Quantum energy of scalar vibrations on the stacked dice lattice at T = 1/10

The infinite stacked dice lattice has sites A, B and C in each cell (r₁,r₂,r₃). The bonds are A–A(0,0,1), A–B, A–B(−1,0,0), A–B(0,−1,0), B–B(0,0,1), B–C, B–C(−1,0,0), B–C(0,−1,0), C–C(0,0,1) and their translates, where a bare letter means cell 0. Each site has one displacement u, with mass 1 on A, C and 2 on B and a pinning energy (1/2)u². Bonds have energy ½κ(u − u′)², with κ = 1 on every bond. With ħ and Boltzmann's constant 1, bound W, the excess of the quantum over the classical mean energy per mode.

Bounds are rounded outwards (lower ones down, upper ones up), and the gaps between them come from the printed numbers.

W is the mean of g = T(y coth y − 1), y = 5√x, over the eigenvalues x = ω² of D, the matrix of force constants with each row divided by the mass of its site. As a sum of 2Tx/(x + ν²) over Matsubara frequencies ν, g(x) has derivatives of alternating sign. The absolute entries of D map the site weights (3, 2, 3) to (30, 20, 30), at most 10 times as much, so x ≤ 10, and pinning gives x ≥ 1/2.

Each of the two sites A and C has three springs to mass 2 and two springs to mass 1, so Dᵢᵢ = 6 and (D²)ᵢᵢ = 6² + 3×1/2 + 2×1 = 79/2.
Site B has two springs to mass 2 and six springs to mass 1, so Dᵢᵢ = 9/2 and (D²)ᵢᵢ = (9/2)² + 2×1/4 + 6×1/2 = 95/4.

For k = 0, 1, …, the moments mₖ = ⟨xᵏ⟩ begin 1, 11/2, 137/4, 1857/8, 26721/16, 401541/32, 6232951/64, 99210703/128. The means of (10 − x)xᵏ begin 9/2, 83/4, 883/8, 10419/16, 132879/32, 1797869/64. Those of (x − 1/2)xᵏ begin 5, 63/2, 215, 1554, 93705/8, 2915705/32, and with both factors 37/2, 100, 596, 30615/8.

A Gauss, Radau or Lobatto rule replaces the spectrum by a few weighted nodes with the same moments up to order K, fixing none, one or both ends of x's range as nodes. The others are the roots of a polynomial that is orthogonal under the weight which vanishes at those ends. The rule integrates a Hermite interpolant of g, whose remainder has one sign, so rules with a node at 1/2 give lower bounds and the others upper bounds.
K = 1: Lobatto gives (9/19) g(1/2) + (10/19) g(10) ≈ 0.1204 + 0.7795, so W ≥ 0.899.
   Gauss gives g(11/2), so W ≤ 1.073.
K = 2: Radau gives (4/29) g(1/2) + (25/29) g(63/10) ≈ 0.0351 + 0.9957, so W ≥ 1.030.
   Radau gives (81/97) g(83/18) + (16/97) g(10) ≈ 0.8131 + 0.2443, so W ≤ 1.058.
K = 3: Lobatto gives (529/6897) g(1/2) + 0.820823 g(200/37) + (331/3230) g(10) ≈ 0.01949 + 0.87211 + 0.15178, so W ≥ 1.0433.
   Gauss, from the roots of 32x² − 350x + 829, gives 0.49219 g(3.4685) + 0.50781 g(7.4690) ≈ 0.40911 + 0.64313, so W ≤ 1.0523.
K = 4: Radau, from the roots of 331x² − 3990x + 10904, gives 0.03289 g(1/2) + 0.577428 g(4.18751) + 0.38968 g(7.8669) ≈ 0.00836 + 0.53306 + 0.50752, so W ≥ 1.0489.
   Radau, from the roots of 1058x² − 10241x + 21272, gives 0.36273 g(3.0183) + 0.589298 g(6.66125) + 0.04797 g(10) ≈ 0.27882 + 0.70154 + 0.07105, so W ≤ 1.0515.
K = 5: Lobatto, from the roots of 16416x² − 179155x + 439544, gives 0.02152 g(1/2) + 0.47066 g(3.7245) + 0.477365 g(7.18890) + 0.03045 g(10) ≈ 0.00547 + 0.40710 + 0.59222 + 0.04510, so W ≥ 1.0498.
   Gauss, from the roots of 4732x³ − 75606x² + 361578x − 497589, gives 0.20010 g(2.3985) + 0.5367 g(5.288) + 0.26317 g(8.2916) ≈ 0.13494 + 0.56342 + 0.35258, so W ≤ 1.0510.
K = 6: Radau, from the roots of 670220x³ − 11800667x² + 64377660x − 106454953, gives 0.01265 g(1/2) + 0.316109 g(3.13108) + 0.473192 g(5.94947) + 0.198047 g(8.52661) ≈ 0.003215 + 0.248064 + 0.529775 + 0.269347, so W ≥ 1.05040.
   Radau, from the roots of 2316728x³ − 33524798x² + 143233085x − 173424722, gives 0.1345 g(2.071) + 0.49368 g(4.6857) + 0.35433 g(7.7141) + 0.01749 g(10) ≈ 0.08333 + 0.48495 + 0.45663 + 0.02591, so W ≤ 1.05082.

Gaps are relative to the last row's midpoint, W ≈ 1.05, and some odd K are skipped.
K | W ≥ | W ≤ | gap/W
6 | 1.05040 | 1.05082 | 0.040%
7 | 1.05057 | 1.05076 | 0.018%
8 | 1.050651 | 1.050732 | 0.0077%
10 | 1.050696 | 1.050715 | 0.0018%
12 | 1.0507067 | 1.0507110 | 0.00041%
14 | 1.0507090 | 1.0507101 | 0.00010%
These rules and 16 exact moments took 0.1 s. The Wigner–Kirkwood series begins 55/12 − 3425/72 + 386875/504 − 9278125/672 ≈ −13082, with growing terms. Over a range of T, K = 8 gives:
T | W ≥ | W ≤
2/5 | 0.762023 | 0.762024
1/5 | 0.950891 | 0.950923
1/10 | 1.050651 | 1.050732
1/20 | 1.100648 | 1.100732
1/40 | 1.125648 | 1.125732

Taking diagonal elements on C alone, with moments 1, 6, 79/2, 1107/4, 16221/8, 245781/16, …, bounds its kinetic energy per coordinate: 0.60363949 ≤ ⟨p²/2m⟩ ≤ 0.60363987, where classically it is 1/20.